Two electrons in an elliptic quantum dot in a magnetic field

Two electrons in a trap with frequencies 1 and 2.5, and a magnetic field of cyclotron frequency 1, have the relative Hamiltonian H = p² + ¼[1.25x² + 6.5y²] − 0.5L + λ/r on ℝ², in oscillator units, with λ = 4 and L the angular momentum. E₁ ≤ E₂ ≤ … are its singlet levels that are even under inversion.

Bounds, including ρ, are rounded outwards (lower ones down, upper ones up), and the starting bound on E₈ is lowered by a further 0.001. Gaps come from the printed numbers.

At λ = 0 the modes have frequencies ½[√(3.5² + 1²) ∓ √(1.5² + 1²)], so the levels 0.918640(i + ½) + 2.721415(j + ½), with i + j even, begin with 1.8200 at (0, 0), 3.6573 at (2, 0), 5.4601 at (1, 1), 5.4946 at (4, 0), 7.2629 at (0, 2), 7.2974 at (3, 1), 7.3319 at (6, 0) and 9.1001 at (2, 2). The tangent 4/r ≥ 6/2.04 − 2r²/2.04³ takes 0.94232 off each squared trap frequency, leaving modes 0.2201 and 2.5133. So E₁ ≥ 4.307 from 2.9412 + 0.5 × 0.2201 + 0.5 × 2.5133 and E₂ ≥ 4.748 from 2.9412 + 2.5 × 0.2201 + 0.5 × 2.5133.

Trial functions are rᵏ exp(ilθ) exp(−0.425r²), with θ the angle from the x axis and |l| ≤ k ≤ D, where the two lowest powers of l = 0 enter only as 1 + λr to keep ⟨H²⟩ finite. H sends rᵏ to (l² − k²)rᵏ⁻² + λrᵏ⁻¹ + (1.7k + 1.7 − 0.5l)rᵏ + (0.9025 − 1.3125 cos²θ)rᵏ⁺², and between l = −2, 0 and 2, cos²θ has diagonal 1/2, 1/2, 1/2 and couplings 1/4 and 1/4.

Levels rise with λ, and if Eₙ₊₁ ≥ ρ, a state with mean η < ρ and variance σ² proves Eₙ ≥ η − σ²/(ρ − η). So start from E₈ ≥ 9.099, and raise λ while the Ritz value of E₇ (D = 28) stays under that.
λ | Ritz values just below η | η − σ²/(ρ − η) | from here on
2.1 | 6.56, 6.90, 8.19, 8.37 | 9.06107 − (3.37×10⁻⁶)/(9.099 − 9.06107) | E₇ ≥ 9.06
3.4 | 6.11, 7.22, 7.65, 8.73 | 9.0171 − (3.4×10⁻⁶)/(9.06 − 9.0171) | E₆ ≥ 9.017
3.9 | 5.02, 6.40, 7.47, 7.93 | 8.9378 − (7.1×10⁻⁶)/(9.017 − 8.9378) | E₅ ≥ 8.937
4 | 5.07, 6.46, 7.52 | 7.9793 − (3.5×10⁻⁷)/(8.937 − 7.9793) | E₄ ≥ 7.979

At λ = 4, take ρ = 7.979. On the lowest three Ritz vectors, each negative eigenvalue μ of H − ρ against (H − ρ)² gives one of Lehmann's lower bounds ρ + 1/μ, from E₃ down. E₁'s gap is relative to its Coulomb shift 3.25.
D | functions | E₃ | E₂ | E₁ | σ² for E₁ | gap | time
4 | 12 | [6.14, 8.04] | [4.97, 6.96] | ≤ 5.184 | 0.43 | – | 10 ms
6 | 24 | [6.55, 7.73] | [5.24, 6.64] | [4.72, 5.10] | 0.13 | 12% | 20 ms
8 | 40 | [6.92, 7.61] | [6.10, 6.51] | [5.057, 5.077] | 0.033 | 0.62% | 20 ms
12 | 84 | [7.36, 7.53] | [6.437, 6.458] | [5.07177, 5.07224] | 0.0012 | 0.014% | 40 ms
16 | 144 | [7.504, 7.517] | [6.45441, 6.45515] | [5.072124, 5.072135] | 2.9×10⁻⁵ | 0.00034% | 0.097 s
24 | 312 | [7.516354, 7.516368] | [6.45507012, 6.45507054] | [5.072132524, 5.072132528] | 8.0×10⁻⁹ | 1.2×10⁻⁷% | 0.23 s
Neither 3.6573 nor 4.748 could have served as Temple's ρ for E₁. E₁'s trial state has weights 0.0002, 0.0040, 0.0605, 0.4592, 0.3563, 0.0981, 0.0185, 0.0028, 0.0004 in l = −6, −4, −2, 0, 2, 4, 6, 8, 10, and under 0.0001 in each other l.